The ground-state spin of Cr₆Cu as a three-bladed propeller of triangles

Site 1 is Cu²⁺ (s = 1/2); sites 2…7 are Cr³⁺ (s = 3/2). H = Σ J Sᵢ·Sⱼ over 9 bonds (model values, cm⁻¹):
J = 20 on 2–3, 4–5, 6–7
J = 10 on 1–2, 1–3, 1–4, 1–5, 1–6, 1–7
Without diagonalizing, which total spin from 1/2 to 19/2 has the least energy E(S)? M is the total Sᶻ.

Bounds are rounded outwards (lower ones down, upper ones up). Differences come from the printed bounds.

Lieb–Mattis fails on the loop 1–2–3–1, with its 3 antiferromagnetic bonds. A best collinear state turns 2, 4, 6 down and frustrates 1–3, 1–5, 1–7, for an energy −180 + 2×22.5 = −135 and |M| = 1/2.

S(A) sums the spins on the sites A, and a ⊗ b → c gives the sizes of two spins and of their sum. In a coupled state Sᵢ acts as gᵢS(A) (projection theorem), with g = 1 at first. Joining A to B adds the energy K times the product S(A)·S(B), where K = Σ J gᵢgⱼ over the bonds between them:
  S₆ with S₇, 3/2 ⊗ 3/2 → 0: product (0 − 3.75 − 3.75)/2 = −3.75, K = 20, energy −75.
  S₄ with S₅, 3/2 ⊗ 3/2 → 0: product (0 − 3.75 − 3.75)/2 = −3.75, K = 20, energy −75.
  S₂ with S₃, 3/2 ⊗ 3/2 → 0: product (0 − 3.75 − 3.75)/2 = −3.75, K = 20, energy −75.
So min E ≤ −3×75 = −225, with S = 1/2 carried by S₁. DMRG finds nothing lower, which leaves E(1/2) ≤ −225. Any sector with a lower bound above that is out.

Split H − 15M into solvable pieces, whose minima add up to a lower bound. M′ is a piece's own M:
  10 S₂·S₃ − 10M′ is least at 3/2 ⊗ 3/2 → 0: 10×(−3.75) − 10×0 = −37.5; likewise S₄·S₅ and S₆·S₇
  5 S(1,2,3)² − 5M′ is least at spin 1/2: 5×0.75 − 5×(1/2) = 1.25; likewise S(1,4,5)² and S(1,6,7)²
Bonds in several pieces get their full J: 2×10 = 20 on 2–3 (and bonds equivalent by symmetry). The pieces' fields total 3×5 = 15 on 1; 10 + 5 = 15 on 2…7. Subtract the squares' s(s+1) terms, 123.75. The sum is −3×37.5 + 3×1.25 − 123.75 = −232.5, so at M = S, E(S) ≥ −232.5 + 15S. That reaches −225 at S = 1/2, and excludes S ≥ 3/2.

A moment bound minimizes ⟨H⟩ requiring only ⟨O†O⟩ ≥ 0 for spin polynomials O of a given degree (at degree 3, scalars and vectors on connected sites), and that S² acts as S(S+1) in the moments used. Optimality adds two facts about a sector's lowest state: ⟨[H, Sᵢ·Sⱼ×Sₖ]⟩ = 0, and ⟨[O, [H, O]]⟩ ≥ 0 for O = Σ c Sᵢ·Sⱼ. Certified bounds on E(S) (costs are for S = 1/2):
S | multiplets | degree 1 (3 moments, <0.1 s) ≥ | degree 2 (17, <0.1 s) ≥ | + optimality (17, <0.1 s) ≥ | + degree 3 (28, 0.1 s) ≥ | trial ≤
1/2 | 124 | −230.01 | −225.01 | −225.01 | −225.01 | −225.00
3/2 | 210 | −223.10 | −207.36 | −207.36 | −206.57 | −199.99
The spins not listed are already excluded.

The pieces' line gives E(1/2) ≥ −225. E(1/2) is exactly −225 cm⁻¹. So the ground state has S = 1/2, as the collinear state suggests. The lowest level of another spin lies between −206.57 + 225 = 18.43 and −199.99 + 225 = 25.01 cm⁻¹ higher.

Uncertified, symmetrized ⟨Sᵢ·Sⱼ⟩ at S = 1/2 in the last relaxation (trial state in brackets), for one bond of each symmetry class: 0.00 (0.00) on 1–2, −3.75 (−3.75) on 2–3.